Ground-space overlaps and the gap of a 5-state chain with a matrix-product ground state

On an infinite chain with the states |0⟩, |1⟩, |2⟩, |3⟩, |4⟩, Ω has amplitudes ⋯A(s₁)A(s₂)⋯, where
A(0) = [[1,−1,0], [1,1,0], [0,0,−1]]
A(1) = [[0,0,1], [0,0,0], [−1,−1,0]]
A(2) = [[1,1,0], [0,1,0], [0,0,0]]
A(3) = [[0,0,1], [0,0,1], [1,1,0]]
A(4) = [[1,1,0], [−1,0,0], [0,0,−1]]
In H = Σhᵢ, each h projects 2 adjacent sites on the kernel of their density matrix in Ω. Bound the bulk gap Δ.

All bounds are rounded outwards (lower ones down, upper ones up). Percentages come from the printed bounds.

The entries of A(s₁)A(s₂) give the 2-site states that occur in Ω:
(1,1): |02⟩ + 2|04⟩ − |11⟩ + |13⟩ + 2|20⟩ + |22⟩ − |31⟩ + |33⟩ + 2|40⟩ + |42⟩
(1,2): −2|00⟩ + |04⟩ − |11⟩ + |13⟩ + 2|22⟩ + |24⟩ − |31⟩ + |33⟩ + 2|42⟩ + |44⟩
(1,3): |01⟩ − |10⟩ − |14⟩ + |21⟩ + 2|23⟩ − |30⟩ − |34⟩ + |41⟩ + 2|43⟩
(2,1): 2|00⟩ + |02⟩ + |20⟩ − |24⟩ − |31⟩ + |33⟩ − |40⟩ − |42⟩ − |44⟩
(2,2): 2|02⟩ + |04⟩ + |20⟩ + |22⟩ − |31⟩ + |33⟩ + |40⟩ − |42⟩ − |44⟩
(2,3): |01⟩ + 2|03⟩ + |23⟩ − |30⟩ − |34⟩ − |41⟩ − |43⟩
(3,1): |01⟩ − |03⟩ − 2|10⟩ − |12⟩ + 2|30⟩ + |32⟩ + |41⟩ − |43⟩
(3,2): |01⟩ − |03⟩ − 2|12⟩ − |14⟩ + 2|32⟩ + |34⟩ + |41⟩ − |43⟩
(3,3): |00⟩ + |04⟩ − |11⟩ − 2|13⟩ + |31⟩ + 2|33⟩ + |40⟩ + |44⟩
They span 9 of 25 dimensions. Products of length 2 span all 3×3 matrices and 3 sites have exactly 9 zero-energy states. So on any longer stretch those differ only by their end indices, and Ω is the infinite chain's only one.

Lower bounds. Let εₘ be the least nonzero level of m consecutive terms with open ends. Terms more than 1 apart commute, so their products are ≥ 0, and ‖h‖ ≤ 1. Squaring the block and adding its translates, as Knabe did, then gives Δ ≥ (mεₘ − 1)/(m − 1), which no length below makes positive. A semidefinite program also finds a γ for which H² − γH splits into positive m-term pieces and positive distant products, so Δ ≥ γ.
m | largest matrix | εₘ ≥ | unknowns in the program | γ | seconds
2 | 63 | 0.1515 | 72 | fails (≈ −0.085) | 0.06
3 | 313 | 0.1060 | 3422 | 0.0407 | 14

The transfer map E(X) = ΣA(s)XA(s)ᵀ is [[3,1,1,3,2], [0,2,−2,0,1], [0,−2,2,0,1], [2,1,1,2,1], [2,2,2,2,2]] on X₁₁,X₁₂,X₂₁,X₂₂,X₃₃ and [[−2,0,0,0], [0,−1,1,1], [0,0,−2,0], [1,1,0,−1]] on X₁₃,X₂₃,X₃₁,X₃₂. From (x + 2)³x²(x − 4)(x³ − 7x² + 12) = 0 its top eigenvalue is λ = 6.735, with left eigenvector L = [[1,0.5546,0], [0.5546,1,0], [0,0,0.8677]] and right R = [[1,0.1175,0], [0.1175,0.6391,0], [0,0,0.7915]]. The next in modulus is 4, so the correlation length is 1.92.

Inner products of n-site ground states are entries of Eⁿ, here block by block:
E²: [[19,10,10,19,15], [2,10,−6,2,2], [2,−6,10,2,2], [12,6,6,12,10], [14,8,8,14,14]]; [[4,0,0,0], [1,2,−3,−2], [0,0,4,0], [−3,−2,1,2]]
E³: [[125,68,68,125,107], [14,40,−24,14,14], [14,−24,40,14,14], [80,44,44,80,68], [98,56,56,98,86]]; [[−8,0,0,0], [−4,−4,8,4], [0,0,−8,0], [8,4,−4,−4]]
They fix δ = ‖G_XY G_YZ − G_XYZ‖, where G projects on the zero-energy states of adjacent stretches X, Y, Z. Following Fannes, Nachtergaele and Werner, cover the chain by blocks XY of m terms, s = |X| = |Z| sites apart. Each is at least εₘ(1 − G), and those projectors add up to an operator with gap at least 1 − 2δ. Averaging over the s placements gives Δ ≥ (s/m)εₘ(1 − 2δ):
2+1+2 sites: δ ≤ 0.787, no bound
2+2+2 sites: δ ≤ 0.457, Δ ≥ (2/3)·0.1060·0.086 ≥ 0.00607
Nachtergaele's martingale method instead sorts an excitation by the leftmost site Z at which it leaves the ground space. If YZ has n sites and m terms, X is infinite and δ√n < 1, then Δ ≥ εₘ(1 − δ√n)²/m:
∞+2+1 sites: δ ≤ 0.475, δ√3 ≤ 0.823, Δ ≥ 0.1515·0.177²/2 ≥ 0.00237
∞+3+1 sites: δ ≤ 0.279, δ√4 ≤ 0.558, Δ ≥ 0.1060·0.442²/3 ≥ 0.00690

One site has density matrix [[0.264,0,0.113,0,0.0290], [0,0.146,0,−0.0239,0], [0.113,0,0.203,0,0.0941], [0,−0.0239,0,0.247,0], [0.0290,0,0.0941,0,0.140]]. A single mode Σₓe^(ikx)(Oₓ − ⟨O⟩)Ω is orthogonal to Ω, so Δ is at most its energy f/S, where f and S are the Fourier sums over all x of ⟨O₀†HOₓ⟩ and of the connected Cₓ = ⟨O₀†Oₓ⟩. Cₓ and S come from unrounded values. The 9 best distinct bounds from the |s⟩⟨t|, with k the best multiple of π/2 or π/3 for each O:
O | ⟨O⟩ | C₀, C₁, C₂ | f | k | S | Δ ≤
|0⟩⟨1| | 0 | 0.146, −0.0284, 0.00669 | 0.161 − 0.0182 cos k | π | 0.222 | 0.808
|0⟩⟨2| | 0.113 | 0.190, 0.0467, 0.0197 | 0.155 + 0.0112 cos k | 0 | 0.390 | 0.427
|0⟩⟨3| | 0 | 0.247, −0.0395, 0.0114 | 0.2568 + 0.01152 cos k | π | 0.3592 | 0.683
|0⟩⟨4| | 0.0290 | 0.139, 0.0430, 0.0200 | 0.1418 + 0.007219 cos k | 0 | 0.3192 | 0.467
|3⟩⟨0| | 0 | 0.264, −0.0395, 0.0114 | 0.270 + 0.0255 cos k | π | 0.376 | 0.651
|3⟩⟨2| | 0 | 0.203, 0, 0.0109 | 0.1955 + 0.05342 cos k | π | 0.2383 | 0.597
|3⟩⟨4| | 0 | 0.140, −0.0169, 0.00808 | 0.1528 + 0.007639 cos k | π | 0.2023 | 0.718
|4⟩⟨0| | 0.0290 | 0.263, 0.0430, 0.0200 | 0.3161 − 0.009613 cos k | 0 | 0.4427 | 0.693
|4⟩⟨2| | 0.0941 | 0.194, 0.00379, 0.00559 | 0.2313 − 0.04483 cos k | 0 | 0.2275 | 0.820
Optimizing a plane wave of one tensor that replaces the A's on 1, 2, 3 sites (36, 180, 900 parameters, 5 s) gives Δ ≤ 0.0498, 0.0476, 0.0475 at k = 0.

So 0.0407 ≤ Δ ≤ 0.0475, a width of 14% of the upper bound. Overlapping blocks reach 13% of the upper bound, and the martingale method 15%.